Barta's bound for the XXZ model on a 10-site fragment of the kagome lattice

For 10 spins 1/2, H = Σ (−SᵢˣSⱼˣ − SᵢʸSⱼʸ + 2 SᵢᶻSⱼᶻ) over 13 bonds: 1–2, 2–4, 2–5, 3–6, 3–7, 4–5, 5–6, 5–8, 6–7, 6–8, 8–9, 8–10, 9–10. Bound the lowest energy E with total Sᶻ = 0, and the step from E to the lowest energy with Sᶻ = 1.

Bounds are rounded outwards (lower ones down, upper ones up) unless marked “about”, and the stars' minima are rounded down. Errors and the step's range come from the printed bounds.

Every exchange element is −1/2, though the graph has odd loops, so E ≥ min Hψ/ψ for any ψ > 0 on the 252 configurations with 5 spins down. If a counts antiparallel bonds, ψ = 1 has Hψ/ψ = 6.5 − 1.5a. As a is at most 9 and averages 13×2×5×5/(10×9) = 65/9, −7 ≤ E ≤ −4.333.

Take ψ = tᵃ with t = 1.47. Exchanging an antiparallel bond's spins adds −½t^(the change in a) to the diagonal energy. The worst configuration at each a:
a | configurations | down spins of the worst | Hψ/ψ
9 | 72 | {1,3,4,6,9} | −2.5 − ½(7 + t⁻¹ + t⁻²) ≥ −6.572
8 | 54 | {1,2,3,6,9} | −1.5 − ½(2t + 5 + t⁻²) ≥ −5.702
7 | 46 | {1,3,5,6,8} | −0.5 − ½(4t² + t + 2) ≥ −6.557
6 | 38 | {1,2,5,6,8} | 0.5 − ½(5t² + t) ≥ −5.638
5 | 22 | {2…6} | 1.5 − ½(t⁴ + 2t² + 2) ≥ −3.996
4 | 20 | {1,2,3,6,7} | 2.5 − ½(t⁴ + t² + 2t) ≥ −2.386
So E ≥ −6.572. Raising t worsens the row a = 7, and lowering it a = 9. Numerically, those values of a hold 6.5% and 83% of the true state's weight.

For comparison, a star of d bonds with Sᶻ = m has its lowest level at −Δ/4 − ½√((d+1)²/4 + (Δ² − 1)m²) if |m| ≤ (d − 1)/2, where Δ = 2 is the zz coupling. Its polarized states, at Δd/4, lie higher. H is half the sum of the stars of 1, 2, 3 and 4 bonds around every site, with the minima −0.5 − 2/4, −0.5 − ½√(1.5² + 3×0.5²), −0.5 − ½√(2² + 3×1²) and −0.5 − ½√(2.5² + 3×1.5²), so E ≥ ½(−1 − 5×1.367 − 1.823 − 3×2.303) = −8.2835.

The eigenvector certifies −6.04921 ≤ E ≤ −6.04920. Barta's and Rayleigh's bounds, each optimized, with parameters counted after symmetry and errors relative to that upper end:
  tᵃ (1 parameter): −6.571 (8.6%) and −5.865 (3.0%)
  a factor per bond (8 parameters): −6.172 (2.0%) and −6.023 (0.43%)
  + pairs at distance 2 (13 parameters): −6.092 (0.71%) and −6.04827 (0.015%)
  + all pairs (13 parameters): −6.092 (0.71%) and −6.04827 (0.015%)
Rayleigh's best t is about 1.784, and at its unrounded value Barta's bound is about −8.8.

With 4 spins down, such functions give [−5.858, −5.7772]. So by them alone the step lies between −5.858 + 6.04827 = 0.19027 and −5.7772 + 6.092 = 0.3148. That sector's eigenvector certifies [−5.77923, −5.77922], and the two eigenvectors narrow the difference to [0.26997, 0.26999].